Two coupled potential curves

(a) A particle on the line with two internal states has H = −d²/dx² + [[V₁, C], [C, V₂]] (ħ²/2m = 1), with V₁ = 4x² + 2x, V₂ = 9x² − x and C = x. Enclose its lowest energy E₀.
(b) As in (a), with C = 2x.
(c) As in (a), with C = 3x.

Bounds are rounded outwards (lower ones down, upper ones up). Gaps and percentages come from the rounded numbers as printed.

(a) Each channel obeys −d²/dx² ≥ W′ − W² with a W of its own. So with Uᵢ = Vᵢ + Wᵢ′ − Wᵢ², H ≥ E if U₁ > E and (U₁ − E)(U₂ − E) ≥ C² everywhere.

Take W₁ = W₂ = 7x/4 + 1/3, and E = 5/4. Then
  U₁ − E = 15x²/16 + 5x/6 + 7/18 = (15/16)(x + 4/9)² + 11/54
  U₂ − E = 95x²/16 − 13x/6 + 7/18
  (U₁ − E)(U₂ − E) − C² = 1425x⁴/256 + 35x³/12 − 19x²/144 − 14x/27 + 49/324 = (x − 1/5)²[(1425/256)(x + 79/171)² + 260/513] + (1/128)(x − 80/27)² + 13859/933120
so E₀ ≥ 5/4 = 1.25.

Take W₁ = 2x + 1/2 and W₂ = 7x/4 − 1/4, and E = 25/16. Then
  U₁ − E = 3/16
  U₂ − E = 95x²/16 − x/8 + 1/8
  (U₁ − E)(U₂ − E) − C² = 29x²/256 − 3x/128 + 3/128 = (3/512)(x − 2)² + 55x²/512
so E₀ ≥ 25/16 > 1.562.

Upper bound. Put exp(−a(x − bᵢ)²/2) in channel i, with overlap exp(−a(b₁ − b₂)²/4). For a = 2, b₁ = −1/4 and b₂ = 0, the channels' energies are 1 + 1 − 1/4 = 7/4 and 1 + 9/4 = 13/4, and their coupling is −e^(−1/32)/8. So E₀ ≤ 5/2 − √((3/4)² + e^(−1/16)/64) < 1.741.

So 1.562 ≤ E₀ ≤ 1.741, a gap of 8.9% of the height above the lower adiabatic curve's minimum (2.02). Numerically (uncertified) E₀ ≈ 1.7102. On the same scale the lower bounds 1.250 and 1.562 miss it by 23% and 7.3%, and the upper by 1.5%.

(b) Take W₁ = W₂ = 3x/2 + 1/4, and E = 3/4. Then
  U₁ − E = 7x²/4 + 5x/4 + 11/16 = (7/4)(x + 5/14)² + 13/28
  U₂ − E = 27x²/4 − 7x/4 + 11/16
  (U₁ − E)(U₂ − E) − C² = 189x⁴/16 + 43x³/8 − 11x²/32 − 11x/32 + 121/256 = (189/16)(x² + 43x/189 − 1/12)² + (1/144)(x + 15/2)² + 761x²/756
so E₀ ≥ 3/4 = 0.75.

Take W₁ = 2x + 1/2 and W₂ = 3x/2 − 1/2, and E = 1. Then
  U₁ − E = 3/4
  U₂ − E = 27x²/4 + x/2 + 1/4
  (U₁ − E)(U₂ − E) − C² = 17x²/16 + 3x/8 + 3/16 = (3/16)(x + 1)² + 7x²/8
so E₀ ≥ 1.

For a = 2, b₁ = −1/4 and b₂ = 0, the channels' energies are 1 + 1 − 1/4 = 7/4 and 1 + 9/4 = 13/4, and their coupling is −e^(−1/32)/4. So E₀ ≤ 5/2 − √((3/4)² + e^(−1/16)/16) < 1.72.

So 1.00 ≤ E₀ ≤ 1.72, a gap of 35% of the height above the lower adiabatic curve's minimum (2.06). Numerically (uncertified) E₀ ≈ 1.590. On the same scale the lower bounds 0.75 and 1.00 miss it by 41% and 29%, and the upper by 6.3%.

(c) Take W₁ = W₂ = 7x/4 + 1/4, and E = 1/3. Then
  U₁ − E = 15x²/16 + 9x/8 + 65/48 = (15/16)(x + 3/5)² + 61/60
  U₂ − E = 95x²/16 − 15x/8 + 65/48
  (U₁ − E)(U₂ − E) − C² = 1425x⁴/256 + 315x³/64 − 691x²/384 − 65x/64 + 4225/2304 = (1425/256)(x² + 42x/95 − 1/3)² + (9/112)(x + 35/9)² + 593x²/798
so E₀ ≥ 1/3 > 0.33.

Take W₁ = 3x/2 + 1/2 and W₂ = 2x, and E = 1/2. Then
  U₁ − E = 7x²/4 + x/2 + 3/4 = (7/4)(x + 1/7)² + 5/7
  U₂ − E = 5x² − x + 3/2
  (U₁ − E)(U₂ − E) − C² = 35x⁴/4 + 3x³/4 − 25x²/8 + 9/8 = (35/4)(x² + 3x/70 − 1/5)² + (201/560)(x + 14/67)² + 407/536
so E₀ ≥ 1/2 = 0.5.

For a = 2, b₁ = −1/2 and b₂ = −1, the channels' energies are 1 + 1 = 2 and 1 + 9/4 + 10 = 53/4, and their coupling is −9e^(−1/8)/4. So E₀ ≤ 61/8 − √((45/8)² + 81e^(−1/4)/16) < 1.66.

So 0.50 ≤ E₀ ≤ 1.66, a gap of 55% of the height above the lower adiabatic curve's minimum (2.11). Numerically (uncertified) E₀ ≈ 1.387. On the same scale the lower bounds 0.33 and 0.50 miss it by 50% and 42%, and the upper by 13%.